Lower bounds from smaller clusters, for charges (+4, −1, −1, −1, −1) of masses (1, 1, 1, 1, 1) in a plane

Five point charges move in a continuous plane, with H = Σ pᵢ²/2mᵢ + Σᵢ<ⱼ qᵢqⱼ/rᵢⱼ and ħ = 1. Particles 1 to 5 have charges +4, −1, −1, −1, −1 and masses 1, 1, 1, 1, 1. E is the bottom of the spectrum, at zero total momentum. No exclusion principle is imposed, as if identical particles were bosons or all had different internal states. Labels such as 12 name groups of particles. Bound E by splitting H.

Bounds are rounded outwards (lower ones down, upper ones up). Gaps, and percentages of them, come from the printed numbers.

If H is split into pieces, E is at least the sum of their ground energies. An attraction −g/r with kinetic energy νk²/2, where the momentum k is conjugate to the separation, has the ground energy −2g²/ν. An isolated pair has ν = 1/mᵢ + 1/mⱼ:
attracting pairs | g | ν | energy alone
12, 13, 14, 15 | 4 | 2 | −16

Drop the repulsions (23, 24, 25, 34, 35, 45) and divide each particle's kinetic energy equally among its attractions. Rounded down, the pairs get ν₁₂ = ν₁₃ = ν₁₄ = ν₁₅ = 1.25, so E ≥ −2[4 × 16/1.25] = −102.40. Tuning the shares was found to gain under 1%.

At zero total momentum p₁ can be eliminated, and any combination Σcₙpₙ with cⱼ − cᵢ = 1 (and c₁ = 0) is conjugate to the separation of i and j. A semidefinite program picks
k₁₂ = p₂ + 0.236p₃ + 0.236p₄ + 0.236p₅, ν₁₂ = 1.713
k₁₃ = 0.236p₂ + p₃ + 0.236p₄ + 0.236p₅, ν₁₃ = 1.713
k₁₄ = 0.236p₂ + 0.236p₃ + p₄ + 0.236p₅, ν₁₄ = 1.713
k₁₅ = 0.236p₂ + 0.236p₃ + 0.236p₄ + p₅, ν₁₅ = 1.713
To three decimals, Σνk² is 1.999p₂² + 1.999p₃² + 1.999p₄² + 1.999p₅² + 1.999p₂·p₃ + 1.999p₂·p₄ + 1.999p₂·p₅ + 1.999p₃·p₄ + 1.999p₃·p₅ + 1.999p₄·p₅, and twice the kinetic energy is 2p₂² + 2p₃² + 2p₄² + 2p₅² + 2p₂·p₃ + 2p₂·p₄ + 2p₂·p₅ + 2p₃·p₄ + 2p₃·p₅ + 2p₄·p₅. Unrounded, the latter minus the former is positive semidefinite. So E ≥ −2[4 × 16/1.713] ≥ −74.73.

A triple can also keep part of a repulsion. Each takes a positive part of the kinetic form, which fixes its three ν (rounded here, with their shares of the isolated values; the rest of each is spent in triples that lack that pair). Its energy is at least inf (hφ)/φ for its Hamiltonian h and any φ > 0 (Barta). Here log φ is a polynomial of 255 terms in compactified distances, and Bernstein expansions verify the infimum. With optimized shares:
123 (and likewise 124, 125, 134, 135, 145): potential −(4/3)/r₁₂ − (4/3)/r₁₃ + 1/r₂₃, with ν₁₂ = 0.6315 (32%), ν₁₃ = 0.6315 (32%), ν₂₃ = 0.4220 (21%). Its pair 12 alone would have −5.630, and the triple is above −7.457.
So E ≥ −6 × 7.457 ≥ −44.75.

From above, 300 correlated Gaussians give E ≤ −42.12, in ball arithmetic. Relative to that energy:
pieces | E ≥ | gap | seconds
pairs, equal shares | −102.40 | 143% | –
pairs, mixed momenta | −74.73 | 77% | 0.02
triples | −44.75 | 6.2% | 42
Thus −44.75 ≤ E ≤ −42.12, from the row for triples. Triples close 92% of the gap that pairs leave.

The rest is uncertified. The triples' own trial energies add up to −44.35, so up to about 15% of their gap comes from bounding them, and the rest from the splitting. With the repulsions dropped, the best triples would give about −73.6. In the Gaussian state the repulsion is 23.4 (23, 24, 25, 34, 35, 45), or 72% of the pairs' gap of 32.61.

The relaxations' optimal ⟨1/r⟩, beside the Gaussian state's:
pairs | coupling | pairs' optimum | triples' optimum | Gaussians
12, 13, 14, 15 | −4 | 9.34 | 6.8 | 6.73
23, 24, 25, 34, 35, 45 | +1 | dropped | 3.4 | 3.90